A one-particle bond with moving nuclei: masses 5000, 1000 and 1 and charges 1/2, 1/2 and −1

In the 3D continuum (ħ = 1), three particles with masses 5000, 1000 and 1 and charges 1/2, 1/2 and −1 have
H = p₁²/10000 + p₂²/2000 + p₃²/2 + 1/(4r₁₂) − 1/(2r₁₃) − 1/(2r₂₃).
E is the bottom of the spectrum at zero total momentum.

Final and intermediate bounds are rounded outwards (lower ones down, upper ones up) unless uncertified, with their coefficients and those of P rounded in the safe direction. Gaps come from the printed bounds.

1. Trial states. Any state's mean energy bounds E from above. With R = r₁₂, take ψ² = Rⁿ exp(−r₁₃ − r₂₃ − (b − 1)R). Integrating out particle 3 leaves R the weight (3 + 3R + R²)Rⁿ⁺²e^(−bR), and a factor 1/r₁₃ replaces the bracket by 3 + 3R. Below, the integrals are in units of n!/bⁿ⁺¹. By parts, ψ = e^(−F) has ⟨pᵢ²⟩ = ⟨∇ᵢ²F⟩/2. With ⟨1/r₂₃⟩ = ⟨1/r₁₃⟩, that gives ⟨p₃²⟩ = ⟨1/r₁₃⟩ and ⟨p₁²⟩ = ⟨p₂²⟩ = ⟨2/r₁₃ + 2(b − 1)/R − n/R²⟩/4. The kinetic energy is T = 0.5003⟨1/r₁₃⟩ + (2(b − 1)⟨1/R⟩ − n⟨1/R²⟩)/(20000/3), and the net attraction is V = ⟨1/r₁₃⟩ − (1/4)⟨1/R⟩. The best dilation gives −V²/(4T). A scan up to n = 24 suggests the last of these:
n = 0, b = 1.8: the norm is 6/1.8² + 18/1.8³ + 24/1.8⁴ ≈ 7.22451, and ⟨1/r₁₃⟩ ≈ (6/1.8² + 18/1.8³)/7.22451 ≈ 0.68354 and ⟨1/R⟩ ≈ (3/1.8 + 6/1.8² + 6/1.8³)/7.22451 ≈ 0.62943.
So T ≤ 0.34213, V ≥ 0.52618 and E ≤ −0.52618²/(4·0.34213) ≤ −0.20231.
n = 8, b = 6.8: the norm is 270/6.8² + 2970/6.8³ + 11880/6.8⁴ ≈ 20.8409, and ⟨1/r₁₃⟩ ≈ (270/6.8² + 2970/6.8³)/20.8409 ≈ 0.73340, ⟨1/R⟩ ≈ (27/6.8 + 270/6.8² + 990/6.8³)/20.8409 ≈ 0.62177 and ⟨1/R²⟩ ≈ (3 + 27/6.8 + 90/6.8²)/20.8409 ≈ 0.42786.
So T ≤ 0.36749, V ≥ 0.57795 and E ≤ −0.57795²/(4·0.36749) ≤ −0.22723.
n = 24, b = 17: the norm is 1950/17² + 52650/17³ + 491400/17⁴ ≈ 23.34742, and ⟨1/r₁₃⟩ ≈ (1950/17² + 52650/17³)/23.34742 ≈ 0.748, ⟨1/R⟩ ≈ (75/17 + 1950/17² + 17550/17³)/23.34742 ≈ 0.630962 and ⟨1/R²⟩ ≈ (3 + 75/17 + 650/17²)/23.34742 ≈ 0.413789.
So T ≤ 0.37577, V ≥ 0.59025 and E ≤ −0.59025²/(4·0.37577) ≤ −0.23178.

2. Fixed nuclei, from below. Dropping p₁² and p₂² can only lower E (Brattsev and Epstein). With r₁ and r₂ for r₁₃ and r₂₃, in units of length 2, E is at least 1/4 times the least value of ε + 0.5/R, where ε is the lowest level of h = −∇²/2 − 1/r₁ − 1/r₂ with centres R apart. Put ξ = (r₁ + r₂)/R, η = (r₂ − r₁)/R, x = η² and ψ = (ξ + c)^σ·e^(−pξ)P(x), with σ = 2R/(2p) − 1. Then hψ/ψ + 2p²/R² = (GP/P − f)/(2r₁r₂), where y = 1/(ξ + c),
f = σ[2pc + σ + 1 − 2(p(c² − 1) + cσ)y + (σ − 1)(c² − 1)y²] and GP = (1 − x)(p²P − 2P′ − 4xP″) + 4xP′.
By Barta's inequality, P > 0 and GP ≥ P·max f prove that h is at least −2p²/R². P comes from the power series, and a polynomial is nonnegative on [0, 1] if its coefficients' running sums are.
R = 0.74, p = 0.661: σ = 1.48/1.322 − 1 ≈ 0.11952, and c = 0.94 gives f ≤ 0.2824 − 0.0084y + 0.0123y² ≤ 0.2824 for 0 < y ≤ 1/1.94. P = 1 + 0.077x has GP − 0.2824P = 0.000521 + 0.036977117x − 0.033642917x² ≥ 0. So R²ε ≥ −0.873842.
R = 1.4, p = 1.14: σ = 2.8/2.28 − 1 ≈ 0.22807, and c = 0.9 gives f ≤ 0.749 + 0.006y + 0.034y² ≤ 0.762 for 0 < y ≤ 1/1.9. P = 1 + 0.26x has GP − 0.762P = 0.0176 + 0.400176x − 0.337896x² ≥ 0. So R²ε ≥ −2.5992.
R = 2.6, p = 1.83: σ = 5.2/3.66 − 1 ≈ 0.42077, and c = 0.9 gives f ≤ 1.984 − 0.026y + 0.047y² ≤ 1.984 for 0 < y ≤ 1/1.9. P = 1 + 0.68x + 0.13x² has GP − 1.984P = 0.0049 + 0.099232x + 0.500185x² − 0.435357x³ ≥ 0. So R²ε ≥ −6.6978.

3. Between those distances. R²ε is concave, since in units of R the operator R²h is linear in R. So it lies above its chords, and for U = ε + 0.5/R:
R ≤ 0.50: the united atom gives R²ε ≥ −2R², and U ≥ −1.
0.50 to 0.74: R²ε ≥ 0.279 − 1.558R, so U ≥ 0.279/R² − 1.058/R ≥ −1.004, with the minimum at R ≈ 0.527.
0.74 to 1.4: R²ε ≥ 1.061 − 2.615R, so U ≥ 1.061/R² − 2.115/R ≥ −1.055, with the minimum at R ≈ 1.00.
1.4 to 2.6: R²ε ≥ 2.183 − 3.416R, so U ≥ 2.183/R² − 2.916/R ≥ −0.974, with the minimum at R ≈ 1.50.
R ≥ 2.6: ε rises with R (Lieb and Simon), so U ≥ −6.6978/2.6² ≥ −0.991.
So E ≥ −(1/4)·1.055 = −0.26375.

Result: −0.26375 ≤ E ≤ −0.23178. The gap is 13.8% of the trial state's total binding, 0.23178. The continuum starts with the atom of particles 1 and 3, at −(5000/5001)·(1/2)²/2 = −625/5001. So the system is bound by at least 0.10680, against 0.07733 from n = 0. The exact fixed-nucleus curve, which guided each R and p, would give −0.238 as the lower bound (uncertified).

Second case. Three particles with masses 5000, 1000 and 1 and charges 2/3, 2/3 and −1 have
H = p₁²/10000 + p₂²/2000 + p₃²/2 + 4/(9r₁₂) − 2/(3r₁₃) − 2/(3r₂₃).

1. Trial states. The kinetic energy is T = 0.5003⟨1/r₁₃⟩ + (2(b − 1)⟨1/R⟩ − n⟨1/R²⟩)/(20000/3), and the net attraction is V = (4/3)⟨1/r₁₃⟩ − (4/9)⟨1/R⟩. The best dilation gives −V²/(4T). A scan up to n = 24 suggests the last of these:
n = 0, b = 1.5: the norm is 6/1.5² + 18/1.5³ + 24/1.5⁴ ≈ 12.74074, and ⟨1/r₁₃⟩ ≈ (6/1.5² + 18/1.5³)/12.74074 ≈ 0.62791 and ⟨1/R⟩ ≈ (3/1.5 + 6/1.5² + 6/1.5³)/12.74074 ≈ 0.50581.
So T ≤ 0.31422, V ≥ 0.61240 and E ≤ −0.61240²/(4·0.31422) ≤ −0.2983.
n = 8, b = 5.7: the norm is 270/5.7² + 2970/5.7³ + 11880/5.7⁴ ≈ 35.60183, and ⟨1/r₁₃⟩ ≈ (270/5.7² + 2970/5.7³)/35.60183 ≈ 0.683885, ⟨1/R⟩ ≈ (27/5.7 + 270/5.7² + 990/5.7³)/35.60183 ≈ 0.516627 and ⟨1/R²⟩ ≈ (3 + 27/5.7 + 90/5.7²)/35.60183 ≈ 0.295123.
So T ≤ 0.34253, V ≥ 0.68223 and E ≤ −0.68223²/(4·0.34253) ≤ −0.3397.
n = 24, b = 14: the norm is 1950/14² + 52650/14³ + 491400/14⁴ ≈ 41.92784, and ⟨1/r₁₃⟩ ≈ (1950/14² + 52650/14³)/41.92784 ≈ 0.694915, ⟨1/R⟩ ≈ (75/14 + 1950/14² + 17550/14³)/41.92784 ≈ 0.517601 and ⟨1/R²⟩ ≈ (3 + 75/14 + 650/14²)/41.92784 ≈ 0.278418.
So T ≤ 0.34869, V ≥ 0.69650 and E ≤ −0.69650²/(4·0.34869) ≤ −0.3478.

2. Fixed nuclei, from below. With r₁ and r₂ for r₁₃ and r₂₃, in units of length 3/2, and since 2/3 > 0.666, E is at least 4/9 times the least value of ε + 0.666/R, where ε is the lowest level of h = −∇²/2 − 1/r₁ − 1/r₂ with centres R apart.
R = 0.92, p = 0.798: σ = 1.84/1.596 − 1 ≈ 0.15288, and c = 0.93 gives f ≤ 0.4032 − 0.0105y + 0.0175y² ≤ 0.4032 for 0 < y ≤ 1/1.93. P = 1 + 0.116x has GP − 0.4032P = 0.001604 + 0.086294064x − 0.073869264x² ≥ 0. So R²ε ≥ −1.273608.
R = 1.6, p = 1.25: σ = 3.2/2.5 − 1 = 0.28, and c = 0.9 gives f ≤ 0.989 − 0.008y + 0.039y² ≤ 0.996 for 0 < y ≤ 1/1.9. P = 1 + 0.283x + 0.024x² has GP − 0.996P = 0.0005 + 0.0078195x + 0.0514085x² − 0.0375x³ ≥ 0. So R²ε ≥ −3.125.
R = 3.6, p = 2.35: σ = 7.2/4.7 − 1 ≈ 0.53191, and c = 0.9 gives f ≤ 3.065 − 0.034y + 0.048y² ≤ 3.065 for 0 < y ≤ 1/1.9. P = 1 + 1.22x + 0.4x² has GP − 3.065P = 0.0175 − 0.00435x + 2.24555x² − 2.209x³ ≥ 0. So R²ε ≥ −11.045.

3. Between those distances. R²ε is concave, since in units of R the operator R²h is linear in R. So it lies above its chords, and for U = ε + 0.666/R:
R ≤ 0.58: the united atom gives R²ε ≥ −2R², and U ≥ −0.852.
0.58 to 0.92: R²ε ≥ 0.352 − 1.768R, so U ≥ 0.352/R² − 1.102/R ≥ −0.863, with the minimum at R ≈ 0.639.
0.92 to 1.6: R²ε ≥ 1.231 − 2.723R, so U ≥ 1.231/R² − 2.057/R ≥ −0.860, with the minimum at R ≈ 1.20.
1.6 to 3.6: R²ε ≥ 3.211 − 3.96R, so U ≥ 3.211/R² − 3.294/R ≥ −0.845, with the minimum at R ≈ 1.95.
R ≥ 3.6: ε rises with R (Lieb and Simon), so U ≥ −11.045/3.6² ≥ −0.853.
So E ≥ −(4/9)·0.863 = −863/2250 ≥ −0.3836.

Result: −0.3836 ≤ E ≤ −0.3478. The gap is 10.3% of the trial state's total binding, 0.3478. The continuum starts with the atom of particles 1 and 3, at −(5000/5001)·(2/3)²/2 = −10000/45009. So the system is bound by at least 0.1256, against 0.0761 from n = 0. The exact fixed-nucleus curve would give −0.360 as the lower bound (uncertified).